A strict-correlation bound on the ground state of three electrons hopping on 9 sites of a kagome lattice

A finite lattice model has three spin-polarized electrons, at most one per site. Along two unit vectors at 60°, the sites are A (2,0), B (2,1), C (1,2), D (2,2), E (3,2), F (0,3), G (2,3), H (0,4), J (1,4):

   A
    B
   C D E
  F   G
   H J

The softened Coulomb pair energy 120/√(r² + 1) is rounded to w = 85, 60, 54, 42, 38, 33, 32 at squared distances r² = 1, 3, 4, 7, 9, 12, 13. A uniform field, adding 8 per unit of the first coordinate, gives the rounded site energies v = A 16, B 16, C 8, D 16, E 24, F 0, G 16, H 0, J 8. With n_i counting the particles on site i, the Hamiltonian is Ĥ = T + Σ v_i n_i + W, where W is the total repulsion and T hops with amplitude −t = −8 along the bonds AB, BC, BD, CD, CF, DE, DG, EG, FH, GJ, HJ. E₀ is its lowest eigenvalue.

Bounds are rounded outwards (lower ones down, upper ones up). Gaps come from the printed numbers.

The pair energies are
   B  C  D  E  F  G  H  J
A 85 60 54 42 42 38 33 32
B    85 85 60 54 54 42 42
C       85 54 85 60 60 54
D          85 60 85 54 60
E             42 85 42 54
F                54 85 60
G                   60 85
H                      85

Upper bounds. Without hopping, the best configuration (list of occupied sites) is AEH, with repulsion 42 + 33 + 42 = 117 and site energy 40, so E₀ ≤ 157. A trial vector from diagonalizing 84 states gives E₀ ≤ 135.71, with ⟨n⟩ = A 0.92, B 0.08, C 0.02, D 0.13, E 0.41, F 0.31, G 0.37, H 0.64, J 0.13 (rounding makes them total 3.01). Gaps are relative to the 21.29 that hopping gains.

Lower bounds. For any potential u, Ĥ = (T + Σ (v_i + u_i) n_i) + (W − Σ u_i n_i). The first part describes free fermions, and is at least the sum of its lowest filled levels, which are rounded down here. The second is classical, and is at least its minimum over the 84 configurations.
1. Take u = 0. The filled levels sum to −12.69 − 5.04 − 1.11 = −18.84. The classical minimum is 117, at AEH. So E₀ ≥ 98.16 (gap 176%).
2. Take u = −v, which leaves bare hopping. The filled levels sum to −22.27 − 12.31 − 11.32 = −45.90. The classical minimum is 117 + 40 = 157, at AEH. So E₀ ≥ 111.10 (gap 116%).
3. Take the mean field of the trial occupations, Σ_{j≠i} w_ij ⟨n_j⟩, rounded and shifted: u = (0, 100, 104, 100, 49, 67, 68, 34, 83). The filled levels sum to 15.35 + 31.08 + 65.66 = 112.09. The classical minimum is 181 − 287 = −106, at BCJ. So E₀ ≥ 6.09 (gap 609%).
4. Maximize over u, which is Kohn–Sham theory with the strictly correlated functional, and round: u = (0, 22, 35, 33, 9, 23, 23, 20, 23). The filled levels sum to 9.99 + 12.86 + 20.56 = 43.41. The classical minimum is 146 − 58 = 88, at ACJ (tied with ADH, AEH, AFG, AFJ, AGH and BFJ). So E₀ ≥ 131.41 (gap 20%).

Before u is rounded, mixtures of the free ground states and of the classical minima share one density, A 0.85, B 0.15, C 0.05, D 0.15, E 0.34, F 0.40, G 0.31, H 0.55, J 0.20 (uncertified). The determinant of the filled levels is itself a trial state, with energy at most 138.8. The gap of 4.30 has two sources: the trial vector lies 1.55 above step 4's sum of levels and 2.75 above its classical minimum. Eight of the vector's likeliest configurations are
configuration | repulsion W | Σu | W − Σu above its minimum | probability
AEH | 42 + 33 + 42 = 117 | 29 | 0 | 0.258
AGH | 38 + 33 + 60 = 131 | 43 | 0 | 0.203
AFG | 42 + 38 + 54 = 134 | 46 | 0 | 0.117
AEF | 42 + 42 + 42 = 126 | 32 | 6 | 0.091
ADH | 54 + 33 + 54 = 141 | 53 | 0 | 0.091
AFJ | 42 + 32 + 60 = 134 | 46 | 0 | 0.051
ADF | 54 + 42 + 60 = 156 | 56 | 12 | 0.026
AHJ | 33 + 32 + 85 = 150 | 43 | 19 | 0.023

Changing the hopping, with u optimized anew and each gap relative to that hopping's gain:
t | E₀ ≥, with u = 0 | E₀ ≥, best u | E₀ ≤ | gap
2 | 123.1 | 153.17 | 155.16 | 108%
5 | 112.7 | 143.54 | 146.80 | 32%
8 | 98.1 | 131.41 | 135.71 | 20%
15 | 60.3 | 98.37 | 105.15 | 13%
50 | −138.5 | −94.27 | −82.59 | 4.9%
200 | −998.1 | −951.54 | −939.01 | 1.1%